Weighted clusters for the transverse-field Ising antiferromagnet on the pendant-spin hyperkagome lattice, J = (1, 1), h = 0.8

Spins 1/2 with Pauli matrices X, Y, Z sit on the infinite hyperkagome lattice with one extra site hanging from every site. Its 3D cell has twelve sites (A1 to A6, B1 to B6), and A4(0,1,0) is A4 shifted by (0,1,0) cells. Each cell's 18 bonds form two symmetry classes:
class 1, J₁ = 1: A1–A2, A1–A3, A1–A4, A1–A5, A2–A4(0,1,0), A2–A5, A2–A6(0,1,0), A3–A4, A3–A5(0,0,1), A3–A6(−1,0,0), A4–A6, A5–A6(−1,0,−1) (making a connected net)
class 2, J₂ = 1: A1–B1, A2–B3, A3–B5, A4–B4, A5–B2, A6–B6 (to the pendant sites, making dimers)
H = Σ J ZᵢZⱼ − h Σ Xᵢ counts each bond once, with h = 0.8. Bound the ground-state energy per site, e.

Bounds are rounded outwards (lower ones down, upper ones up). Unless stated otherwise, gaps and percentages come from the printed numbers.

Let z₁, z₂ be the means of ⟨ZZ⟩ over each class and x(A), x(B) those of ⟨X⟩ over each letter's sites. Then e = z₁ + 0.5 z₂ − 0.4 x(A) − 0.4 x(B). A site's X term anticommutes with its half of its bonds, of norm 2.5 at an A site and 0.5 at a B site. Their squares add, so e ≥ −(1/2)√(0.8² + 2.5²) − (1/2)√(0.8² + 0.5²) ≥ −1.7842.

Any state bounds e from above. These repeat a unit along the given cell vectors, perhaps with commuting or disjoint gates on top, so that interval arithmetic can evaluate them on the infinite lattice.
optimized unit | repeated by | e ≤
twelve unentangled spins | (1,0,0) (0,1,0) (0,0,1) | −1.0838
twelve spins with 18 commuting gates exp(−iθSᶻSᶻ), one a bond, in local axes | (1,0,0) (0,1,0) (0,0,1) | −1.1262
two 12-site clusters | (1,1,0) (1,0,1) (0,1,1) | −1.1279
one 14-site and one 10-site cluster joined by three 4-site gates | (1,1,2) (1,0,0) (0,1,0) | −1.1393

For Anderson's cluster bound, spread one cell's total couplings, 12 for z₁, 6 for z₂, −4.8 for x(A) and −4.8 for x(B), over the matching terms in a cluster, to make an operator W. Averaged over its symmetry copies, ⟨W⟩ = 12e in the ground state, so e ≥ λ/12 for its lowest eigenvalue λ. The weights can be tuned, and other terms added with weights that cancel over equivalent places, since neither changes that average. These are six of 42 clusters tried with tuned weights, each the best trade-off of bound and simplicity in its size range, except IV, picked as a weaker contrast:
I, a class-1 triangle with two of its nine neighbours: A1, A2, A5, B1, B2
II, A1 with its five neighbours and one further site: A1, A2, A5, A3, A4, B1, B2
III, a class-1 bond with its seven neighbours: A1, A2, A5, A3, A6(0,1,0), A4, A4(0,1,0), B1, B3
IV, A1 with four of its five neighbours and four further sites: A1, A2, A3, A4, A5, B2, B3, B4, B5
V, a class-1 bond with its seven neighbours and two further sites: A1, A2, A5, A3, A6(0,1,0), A4, A4(0,1,0), B1, B3, B4, B4(0,1,0)
VI, a class-1 bond with its seven neighbours and four further sites: A1, A2, A5, A3, A6(0,1,0), A4, A4(0,1,0), B1, B3, A3(0,0,−1), A6(−1,0,−1), B4, B4(0,1,0)

The table has certified lower bounds on e, with the number of free weights in brackets. The gap is from a row's best bound to the best trial state's energy, relative to that energy's magnitude, 1.1393.
cluster | sites | bonds by class | equal weights | tuned weights | added pair terms | added three-site terms | gap | seconds
I | 5 | 3+2 | −1.2150 | −1.1974 (2) | −1.1954 (7) | −1.1953 (18) | 4.9% | 0.2
II | 7 | 6+2 | −1.2275 | −1.1804 (11) | −1.1727 (44) | −1.1709 (172) | 2.8% | 2
III | 9 | 9+2 | −1.2350 | −1.1729 (7) | −1.1663 (30) | −1.1648 (126) | 2.2% | 10
IV | 9 | 6+4 | −1.1946 | −1.1946 (2) | −1.1946 (7) | −1.1944 (18) | 4.8% | 0.5
V | 11 | 9+4 | −1.2118 | −1.1718 (9) | −1.1646 (49) | not run | 2.2% | 5
VI | 13 | 12+4 | −1.2171 | −1.1709 (12) | −1.1632 (80) | not run | 2.1% | 63
On VI, tuned weights close 59% of the gap from −1.2171 and added pair terms 9.9%. The 7 sites of II beat the 9 of IV by 0.0235.

Number the sites of III from 1 to 9. Each row's terms share its weight evenly.
for | terms | equal weight | mean in a ground state of that W | tuned weight
z₁ | 1–2 | 4/3 | −0.524 | 2.62
z₁ | 1–3, 2–3 | 8/3 | −0.209 | 4.33
z₁ | 1–4, 2–5 | 8/3 | −0.367 | 1.91
z₁ | 1–6, 2–7 | 8/3 | −0.367 | 1.91
z₁ | 4–6, 5–7 | 8/3 | −0.182 | 1.23
z₂ | 1–8, 2–9 | 6 | −0.734 | 6
x(A) | 1, 2 | −48/35 | 0.434 | −4.58
x(A) | 3 | −24/35 | 0.871 | −0.22
x(A) | 4, 5 | −48/35 | 0.830 | 0
x(A) | 6, 7 | −48/35 | 0.830 | 0
x(B) | 8, 9 | −4.8 | 0.676 | −4.8
Equal weights let z₁ be −0.524 on 1–2 but −0.182 on the equivalent 4–6. Tuning gives these two terms the weights 2.6 and 0.62, and both means become −0.305 in a mixture of the tuned W's lowest states. With these rounded weights, interval Cholesky factorization proves W ≥ −14.0759, so e ≥ −1.1730. The table's −1.1729 comes from a separate certificate, with the weights tuned to seven decimals.

That optimum still tells apart operators that the lattice makes equivalent. Added terms equalize the sets (a), (b) and (c) in turn, each the best of up to four tried, using six of the 23 further free weights.
set | added terms | mean just before its turn | weight
(a) | Y₁Y₂ | 0.157 | −0.22
(a) | Y₁Y₃, Y₂Y₃ | 0.202 | 0.5
(a) | Y₁Y₄, Y₂Y₅ | 0.154 | −0.28
(a) | Y₁Y₆, Y₂Y₇ | 0.154 | −0.05
(a) | Y₄Y₆, Y₅Y₇ | 0.566 | 0.05
(b) | Z₁Z₅, Z₂Z₄ | 0.099 | −0.14
(b) | Z₃Z₆, Z₃Z₇ | 0.242 | 0.14
(c) | Y₁Y₇, Y₂Y₆ | −0.024 | 0.1
(c) | Y₃Y₅, Y₃Y₄ | −0.281 | −0.1
The eleven earlier weights are now 2.66, 4.85, 1.6, 1.76, 1.13, 6, −4.34, −0.3, −0.09, −0.07, −4.8. With this rounding, W ≥ −14.0343, so e ≥ −1.1696, a gain of 0.0034. With unrounded weights, the three steps bring 54%, 18% and 28% of the gain. The table's −1.1663 comes from a separate certificate, with all 30 free weights tuned to seven decimals.

The best lower bound is the table's entry for VI with added pair terms, whose certificate isn't printed. So −1.1632 ≤ e ≤ −1.1393, which is 0.0555 to 0.0794 below the unentangled state's −1.0838. Diagonalizing 12 sites with periods (1,0,0) (0,1,0) (0,0,1) gives an uncertified −1.1532.
uncertified mean | optimum of cluster VI | best trial state | difference × coefficient in e
z₁ | −0.3029 | −0.2953 | 0.0076
z₂ | −0.6170 | −0.6265 | −0.0048
x(A) | 0.6076 | 0.5706 | 0.0148
x(B) | 0.7719 | 0.7565 | 0.0062
The last column adds up to 0.0238, which differs from cluster VI's gap of 0.0239 owing to rounding.

Retuning cluster V, without added terms, at other values of h gives these bounds, beside its uncertified means:
h | e ≥ | z₁ | z₂ | x(A) | x(B)
0.2 | −0.8606 | −0.33 | −0.95 | 0.24 | 0.29
0.4 | −0.9342 | −0.33 | −0.84 | 0.41 | 0.51
0.6 | −1.0413 | −0.32 | −0.72 | 0.53 | 0.67
1 | −1.3190 | −0.29 | −0.52 | 0.70 | 0.84
1.2 | −1.4779 | −0.27 | −0.45 | 0.75 | 0.88
1.6 | −1.8190 | −0.24 | −0.34 | 0.83 | 0.93
Used as a trial state at another h, the original ground state has energy e + (−0.5 x(A) − 0.5 x(B))(h − 0.8), which can't be below that row's bound. Since e ≤ −1.1393, h = 1.2 gives 0.5 x(A) + 0.5 x(B) ≤ (−1.4779 + 1.1393)/(−0.4) ≤ 0.847 and h = 0.4 gives 0.5 x(A) + 0.5 x(B) ≥ (−0.9342 + 1.1393)/0.4 ≥ 0.512.